A one-dimensional cluster A₂B₂ with contact forces

The real line holds two bosons A of mass 1 and two bosons B of mass 4. H = Σpᵢ²/2mᵢ + Σgᵢⱼδ(xᵢ − xⱼ) over six pairs (ħ = 1), where g(AA) = −2, g(AB) = −3 and g(BB) = −2. Is A₂B₂ stable, and where is the bottom E of its spectrum?

Decimal bounds, including those on the margin of stability, are rounded outwards (lower ones down, upper ones up). Percentages come from the printed bounds.

A pair of reduced mass μ has the cusp exp(−κ|x|), with κ = −μg: κ(AA) = 2 × 1/2 = 1, κ(AB) = 3 × 4/5 = 12/5 and κ(BB) = 2 × 2 = 4. So A₂ is bound at −½ × 1 × 2 = −1, AB is bound at −½ × 12/5 × 3 = −18/5 and B₂ is bound at −½ × 4 × 2 = −4.

Hall–Post: the internal kinetic energy is the sum of the pairs' relative ones with weights (mᵢ + mⱼ)/10, and each weight divides that pair's energy. That gives E ≥ −1/(1/5) − 4 × (18/5)/(1/2) − 4/(4/5) = −194/5 = −38.8000.

Barta: E is at least the least Hψ/ψ of any positive ψ. The product ψ of the six cusps cancels every δ, and decays in each gap at the rate a = Σκ of the pairs spanning it. With vᵢ = −∂ᵢ ln ψ/mᵢ, the four orderings up to reflection have
ordering | a | v | Hψ/ψ = −Σ½mv² | probability, rounded to sum to 1
AABB | 29/5, 48/5, 44/5 | −29/5, −19/5, 1/5, 11/5 | −841/50 − 361/50 − 2/25 − 242/25 = −169/5 | 0.3284
ABAB | 29/5, 49/5, 44/5 | −29/5, −1, 1, 11/5 | −841/50 − 2 − 1/2 − 242/25 = −29 | 0.3216
ABBA | 29/5, 49/5, 29/5 | −29/5, −1, 1, 29/5 | −841/50 − 2 − 2 − 841/50 = −941/25 | 0.2440
BAAB | 44/5, 49/5, 44/5 | −11/5, −1, 1, 11/5 | −242/25 − 1/2 − 1/2 − 242/25 = −509/25 | 0.1060
The least value, in ABBA, proves E ≥ −941/25 = −37.6400. The probabilities go as 1/Πa, halved for ABBA and BAAB with no separate mirror image, and averaging with their unrounded values gives E ≤ −31.7684.

The v need not be a gradient. Squaring ∂ᵢ + mᵢvᵢ proves E ≥ −max Σ½mv² whenever the separation speeds of two neighbours, before and after their exchange, add up to at least −2g: 4 for AA, 6 for AB and 4 for BB. The optimum rounds to this, with v reversed and negated in mirror images.
ordering | v | Σ½mv²
AABB | −5.66, −3.66, 0.16, 2.16 | 32.098
ABAB | −5.56, −1.35, 0.83, 2.53 | 32.24805
ABBA | −5.3, −1, 1, 5.3 | 32.09
BAAB | −2.79, −1, 1, 2.79 | 32.1364
In AABB, for instance, AA has 2 × 2 = 4, AB has 3.82 + 2.18 = 6 with ABAB and BB has 2 × 2 = 4. Hence E ≥ −32.24805.

For an upper bound, let the rate in a gap depend freely on the two groups that it separates: a = 5.5 for A–AB₂, 9.4 for B–A₂B, 9.4 for A₂–B₂ and 10.2 for AB–AB.
ordering | probability | v | Σ½mv² | contacts Σga
AABB | 0.3357 | −5.5, −3.9, 0, 2.35 | 33.78 | −11 − 28.2 − 18.8 = −58
ABAB | 0.3094 | −5.5, −1.175, 0.8, 2.35 | 29.25 | −16.5 − 30.6 − 28.2 = −75.3
ABBA | 0.2644 | −5.5, −1.175, 1.175, 5.5 | 35.77 | −16.5 − 20.4 − 16.5 = −53.4
BAAB | 0.0905 | −2.35, −0.8, 0.8, 2.35 | 22.73 | −28.2 − 20.4 − 28.2 = −76.8
The unrounded entries give E ≤ −31.9340, and sums of 3, 8 and 24 such functions, with identical particles told apart and then symmetrized, give −31.9777, −32.0013 and −32.0082 (1.3 s).

Against E ≤ −32.0082, relative gaps are 21% for Hall–Post, 18% for Barta and 0.42% for the unrounded v, whose bound is −32.1430 (10 ms). Uncertified, the optimum's multipliers (and the trial state) give probability 0.348 (0.341) to AABB, 0.296 (0.307) to ABAB and 0.282 (0.268) to ABBA, the trial state's three likeliest orderings, while ⟨δ⟩ is 2.86 (2.82) for AA, 3.94 (3.90) for AB and 5.64 (5.76) for BB.

The same bound on the fragments gives thresholds of at least −15.3067 for A + AB₂, at least −10.4568 for B + A₂B, −36/5 for AB + AB and −5 for A₂ + B₂. So A₂B₂ is stable, by at least 16.7015, or about 52% of |E|.